Exactly solvable pieces for the mixed-spin (2, 1) Heisenberg model on a bond-depleted hyperkagome lattice, J = (2/3, 1, 1)

Spins 2 (A sites) and 1 (B sites) sit on an infinite hyperkagome lattice with 1/4 of its bonds removed. Its 3D cell has six sites (A1 to A3, B1 to B3), and B2(0,0,1) is B2 shifted by (0,0,1) cells. Each cell's nine bonds form three symmetry classes:
class 1, J₁ = 2/3: A1–B2, A2–B1, A3–B3 (making dimers)
class 2, J₂ = 1: B1–B2(0,0,1), B1–B3(−1,0,0), B2–B3(0,1,0) (making chains)
class 3, J₃ = 1: A1–A2, A1–A3, A2–A3 (making triangles)
H = Σ J Sᵢ·Sⱼ counts each bond once, with ħ = 1. Bound the ground-state energy per site, e.

Decimal bounds are rounded outwards (lower ones down, upper ones up). Gaps and percentages come from the printed numbers.

Let cₖ be the mean of ⟨S·S⟩ over class k. The classes have 1/2, 1/2 and 1/2 bonds per site, so e = (1/3)c₁ + (1/2)c₂ + (1/2)c₃. An operator inequality on a small piece, averaged over its symmetry copies, constrains c₁, c₂ and c₃ in any state. Minimizing e under such constraints gives a lower bound. A piece's sites are numbered as listed, and a sum of spins shares its letter with its quantum number.

Single bonds allow −3 ≤ c₁ ≤ 2 for spins 1 and 2, −2 ≤ c₂ ≤ 1 for spins 1 and 1 and −6 ≤ c₃ ≤ 4 for spins 2 and 2, so e ≥ −5, with the optimum c = (−3, −2, −6).

Stars.
(a) On the two-arm star {B1, B2(0,0,1), B3(−1,0,0)}, K = S₂+S₃ and T = S₁+K give S₁·K = (1/2)T(T+1) − (1/2)K(K+1) − 1, with minimum −3 at (K, T) = (2, 1) (next −2 at (1, 0), then −1 at (1, 1) and (2, 2)). Its two bonds of class 2 give 2c₂ ≥ −3, which the last optimum's −4 violates.
(b) On the three-arm star {A1, B2, A2, A3}, K = S₂+S₃+S₄ and T = S₁+K give S₁·K = (1/2)T(T+1) − (1/2)K(K+1) − 3, with minimum −12 at (K, T) = (5, 3) (next −10 at (4, 2), then −8 at (3, 1) and (5, 4)). Its bonds 1–2 (class 1) and 1–3, 1–4 (class 3) give c₁ + 2c₃ ≥ −12, which the last optimum's −15 violates.
(c) On the three-arm star {B1, B2(0,0,1), B3(−1,0,0), A2}, K = S₂+S₃+S₄ and T = S₁+K give S₁·K = (1/2)T(T+1) − (1/2)K(K+1) − 1, with minimum −5 at (K, T) = (4, 3) (next −4 at (3, 2), then −3 at (2, 1)). Its bonds 1–4 (class 1) and 1–2, 1–3 (class 2) give c₁ + 2c₂ ≥ −5, which the last optimum's −7 violates.
By (a), (b) and (c), e = (1/6)(2c₂) + (1/4)(c₁ + 2c₃) + (1/12)(c₁ + 2c₂) ≥ −1/2 − 3 − 5/12 = −47/12, now at c = (−2, −3/2, −5).

Simplices.
(d) On the triangle {A1, A2, A3}, T = S₁+S₂+S₃ gives S₁·S₂ + S₁·S₃ + S₂·S₃ = (1/2)T(T+1) − 9, with minimum −9 at T = 0 (next −8 at 1, then −6 at 2). Its three bonds of class 3 give 3c₃ ≥ −9, which the last optimum's −15 violates.
By c₁ ≥ −3, (c) and (d), e = (1/12)c₁ + (1/4)(c₁ + 2c₂) + (1/6)(3c₃) ≥ −1/4 − 5/4 − 3/2 = −3, now at c = (−3, −1, −3).

Pieces with weighted inner bonds.
(e) On the tailed triangle {A1, B2, A2, A3}, K = S₃+S₄, L = S₂+K and T = S₁+L give S₁·L + S₃·S₄ = (1/2)T(T+1) − (1/2)L(L+1) + (1/2)K(K+1) − 9, with minimum −11 at (K, L, T) = (1, 2, 0) and (2, 3, 1) (next −10 at (1, 2, 1) and (3, 4, 2)). Its bonds 1–2 (class 1) and 1–3, 1–4, 3–4 (class 3) give c₁ + 3c₃ ≥ −11, which the last optimum's −12 violates.
By (c), (d) and (e), e = (1/4)(c₁ + 2c₂) + (1/12)(3c₃) + (1/12)(c₁ + 3c₃) ≥ −5/4 − 3/4 − 11/12 = −35/12, now at c = (−2, −3/2, −3).

Trial states give upper bounds.
Point the spins in a plane, with A1 at 0°, A2 at 120°, A3 at 240°, B1 at 300°, B2 at 180°, B3 at 60°, and turn them by 300°, 300° and 300° per cell along the three axes. Then c₁ = 2cos 180°, c₂ = cos 180° and c₃ = 4cos 120°, so e ≤ −13/6 < −2.1666.
Put A3, B1 and B2 down and A1, A2 and B3 up, reversing with each step along the third axis. Then 3 of 3, 3 of 3 and 2 of 3 bonds are antiparallel, so c = (−2, −1, −4/3) and e ≤ −11/6 < −1.8333.
On each antiparallel bond, with i up and j down, now apply exp(−2iθ SˣᵢSʸⱼ), and write s = sin θ, u = cos θ. These gates commute, and a partner of spin S shortens a site's mean spin by u^(2S). Summing 2S over a site's partners gives m = 6 (A1, A2), 10 (A3) and 8 (B1, B2, B3). With g = uᵐ⁻¹, a gated bond's ⟨S·S⟩ is multiplied by gᵢgⱼ + s(gᵢ + gⱼ), and any other's by u^(2S) for each partner that its ends don't share:
  c₁ = −(4/3)u¹² − (2/3)u¹⁶ − (4/3)su⁵ − 2su⁷ − (2/3)su⁹
  c₂ = −u¹⁴ − 2su⁷
  c₃ = (4/3)u⁴ − (8/3)u¹⁴ − (8/3)su⁵ − (8/3)su⁹
At s = 0.14, c ≈ (−2.27734, −1.13187, −1.73687) and e ≤ −2.1934.
Or isolate the triangle {A1, A2, A3} and the two-arm star {B1, B2(0,0,1), B3(−1,0,0)}, repeated in every cell. Rotation-averaged ground states make all other bonds vanish. On {A1, A2, A3}, the levels are those of (d). On {B1, B2(0,0,1), B3(−1,0,0)}, the levels are those of (a). So e ≤ (−9 − 3)/6 = −2.

Each row keeps the pieces above it, except in the last column. Gaps run from the exact fractions above to the −2.1934 of the gated state, relative to its magnitude.
pieces added | inequalities kept for these pieces (the strongest for each left side) | e ≥ | gap | e ≥ from these and single bonds
single bonds | 6 | −5.0000 | 128% | −5.0000
stars | 6 | −3.9167 | 79% | −3.9167
simplices | 1 | −3.0000 | 37% | −3.5000
pieces with weighted inner bonds | 10 | −2.9167 | 33% | −3.3125
The last column also rests on:
  3c₁ + 8c₃ ≥ −30, from weights 3 (1–2, 1–3, 1–4) and 2 (3–4) on the tailed triangle {A1, B2, A2, A3}
  for simplices, e = (1/3)c₁ + (1/2)c₂ + (1/6)(3c₃) ≥ −1 − 1 − 3/2 = −7/2
  for pieces with weighted inner bonds, e = (7/48)c₁ + (1/2)c₂ + (1/16)(3c₁ + 8c₃) ≥ −7/16 − 1 − 15/8 = −53/16
Of the inequalities kept in all rows together, eleven aren't printed above, as no bound in the table needs them.

So −2.9167 ≤ e ≤ −2.1934. The gated state leaves slack 0.4589 in (c), 3.7894 in (d) and 3.5121 in (e). Multiplied by 1/4, 1/12 and 1/12, that is 16%, 44% and 40% of the gap of 0.7233. With e ≤ −2.1934, single bonds and the lettered inequalities force c₁ ≤ 0.170; −1.500 ≤ c₂ ≤ 0.280; −3.000 ≤ c₃ ≤ −1.386.

Varying J₁ alone also uses:
  3c₁ + 8c₃ ≥ −30, as above
The bound is then a broken line:
J₁ | optimal c | e ≥
0 to 7/8 | (−2, −3/2, −3) | −9/4 − J₁
7/8 to 2 | (−3, −1, −21/8) | −29/16 − (3/2)J₁